²⁵Mg in the p1/2–s1/2–d5/2 shell model with a contact force

²⁵Mg is modelled as six protons and seven neutrons outside an inert ¹²C core, in the finite basis of the orbits 0p1/2, 1s1/2 and 0d5/2 at ε = 0, 3.1 and 3.9 MeV. They interact only through the contact force −C b³ δ(r₁ − r₂), for oscillator orbitals of length b, with C = 60 MeV. Bound the ground-state energy E, the lowest of 3,147 levels.

Bounds are rounded outwards (lower ones down, upper ones up). Gaps come from the printed numbers, and each set of other percentages is rounded to sum to 100%, counting any unlisted rest.

Diagonal elements of the interaction V, in MeV:
p1/2–p1/2, J = 0, 1: −1.59, −1.59
p1/2–s1/2, J = 0, 1: −1.75, −1.16 (T = 0) and 0, −0.58 (T = 1)
p1/2–d5/2, J = 2, 3: −2.22, −1.27 (T = 0) and 0, −0.95 (T = 1)
s1/2–s1/2, J = 0, 1: −2.44, −2.44
s1/2–d5/2, J = 2, 3: −0.48, −1.19 (T = 0) and −0.71, 0 (T = 1)
d5/2–d5/2, J = 0…5: −3.00, −1.63, −0.69, −0.91, −0.29, −1.43
Between J = 0 pairs in p1/2, s1/2, d5/2, V ≈ [−1.59, −0.87, −1.92; −0.87, −2.44, −1.03; −1.92, −1.03, −3.00].

Average over all determinants of protons (p1/2)² (s1/2)² (d5/2)², neutrons (p1/2)² (s1/2)² (d5/2)³. Pair counts times means of the unrounded V, isospin 0 then 1, are 3·(−1.5873) + 3·(−1.5873) for p1/2–p1/2, 4·(−1.3096) + 12·(−0.4365) for p1/2–s1/2, 5·(−1.6667) + 15·(−0.5556) for p1/2–d5/2, 3·(−2.4405) + 3·(−2.4405) for s1/2–s1/2, 5·(−0.8929) + 15·(−0.2976) for s1/2–d5/2 and 3.5·(−1.2857) + 6.5·(−0.6000) for d5/2–d5/2. With Σε = 31.9, this centroid gives E ≤ −36.73.

H is the sum over 78 pairs of V + (ε₁ + ε₂)/12, whose lowest eigenvalues, with their (J, T), are at least −4.611 (0⁺, 1), −2.794 (1⁺, 0), −1.898 (2⁻, 0) and −1.505 (1⁺, 0). So E ≥ 78·(−4.611) ≥ −359.66. By Sasaki's bound one pair state holds at most (13 − 1)/2 = 6 pairs, so filling the multiplets gives E ≥ 18·(−4.611) + 18·(−2.794) + 30·(−1.898) + 12·(−1.505) ≥ −208.29.

Minimizing ⟨H⟩ over two-body density matrices that obey necessary conditions gives a lower bound. Coupled to good angular momentum, the matrix has 30 entries, with ⟨T²⟩ ≥ 3/4. D, Q and G require ⟨O†O⟩ ≥ 0 for O = aa, a†a† and a†a, and T1 and T2 require ⟨O†O + OO†⟩ ≥ 0 for a†a†a† and a†a†a, in blocks labelled by the rank, parity and isospin of O. Where a row's optimum clearly violates a block not yet imposed, one is named.
conditions | blocks, largest size | E ≥ | gap | violated eigenvalue | time
D | 16, 3 | −359.59 | 4921% | G(1⁺, 0): −12 | 20 ms
DQ | 32, 3 | −112.50 | 1078% | G(1⁺, 0): −1.9 | 40 ms
DG | 36, 3 | −50.80 | 119% | Q(3⁺, 0): −0.18 | 40 ms
DQG | 52, 3 | −48.63 | 85% | T2(3/2⁺, 1/2): −0.15 | 50 ms
+T1 | 75, 8 | −48.15 | 78% | T2(5/2⁺, 1/2): −0.096 | 90 ms
+T2 | 102, 24 | −45.65 | 39% | – | 0.2 s
From above, Hartree–Fock (0.1 s) gives −40.18 and diagonalization in the better parity sector (1,568 states, 0.2 s) gives −43.16. So −45.65 ≤ E ≤ −43.16 MeV, with the lower bound from the +T2 row, whose own certificate isn't printed. Gaps to that upper bound are shares of 6.43 MeV, the trial state's gain below the centroid.

In the trial state, the DQG certificate's squares make up its gap of 5.47 MeV (G 77%, Q 23%). Of its 20 G blocks, these matter most. Listed, from unrounded values, are the lowest eigenvalue at the DQ optimum, the MeV lost if the block is dropped, its squares' value in the trial state, and the main transitions in its leading square.
block | eigenvalue | loss | value | transitions
(1⁺, 0) | −1.95 | 3.9 | 0.70 | 72% d5/2→d5/2, 22% p1/2→p1/2, 6% s1/2→s1/2
(3⁺, 0) | −1.95 | 3.7 | 0.71 | 85% d5/2→d5/2, 11% d5/2→s1/2
(2⁺, 0) | −1.81 | 1.1 | 0.43 | 66% d5/2→s1/2, 33% s1/2→d5/2
(1⁺, 1) | −0.39 | 0.99 | 1.10 | 38% s1/2→s1/2, 31% d5/2→d5/2, 31% p1/2→p1/2
(3⁻, 0) | −1.53 | 0.64 | 0.25 | 87% d5/2→p1/2, 13% p1/2→d5/2
(3⁺, 1) | −0.39 | 0.11 | 0.64 | 42% d5/2→s1/2, 42% d5/2→d5/2, 16% s1/2→d5/2
(5⁺, 0) | −1.95 | 0.10 | 0.29 | 100% d5/2→d5/2
(1⁻, 0) | −1.43 | 0.059 | 0.04 | 83% s1/2→p1/2, 17% p1/2→s1/2

The orbits' occupations (uncertified), and the number of pairs in the fullest J = 0 isotriplet, with I the total spin:
optimum | p1/2 | s1/2 | d5/2 | pairs | ⟨I²⟩
DQ | 3.02 | 2.64 | 7.33 | 21.85 | −213.0
DQG | 3.79 | 2.97 | 6.24 | 3.80 | 0.0
+T1 | 3.68 | 3.32 | 6.00 | 3.74 | 0.0
+T2 | 3.83 | 3.58 | 5.59 | 3.39 | 0.5
Hartree–Fock | 4.00 | 3.80 | 5.20 | 3.00 | 14.4
diagonalization | 3.87 | 3.69 | 5.43 | 3.13 | 8.8
The +T2 optimum is still no state, as an odd number of nucleons has ⟨I²⟩ ≥ 3/4.

Neighbouring nuclei, with the same H, have these two lower bounds and upper bound:
nucleus | DQG | +T2, proton number fixed exactly | E ≤
²³Mg | −39.75 | −35.75 | −33.60
²⁴Mg | −44.64 | −41.07 | −40.83
²⁵Mg | −48.63 | −45.25 | −43.16
²⁶Mg | −51.87 | −49.29 | −49.09
²⁷Mg | −54.66 | −51.82 | −51.19
For ²⁵Mg itself, fixing the proton number sharpens the result to E ≥ −45.25 MeV. Removing a neutron from ²⁵Mg changes E by 2.09 to 4.42 MeV. E(²⁴Mg) + E(²⁶Mg) − 2E(²⁵Mg) is between −4.04 and 0.58, which leaves its sign open.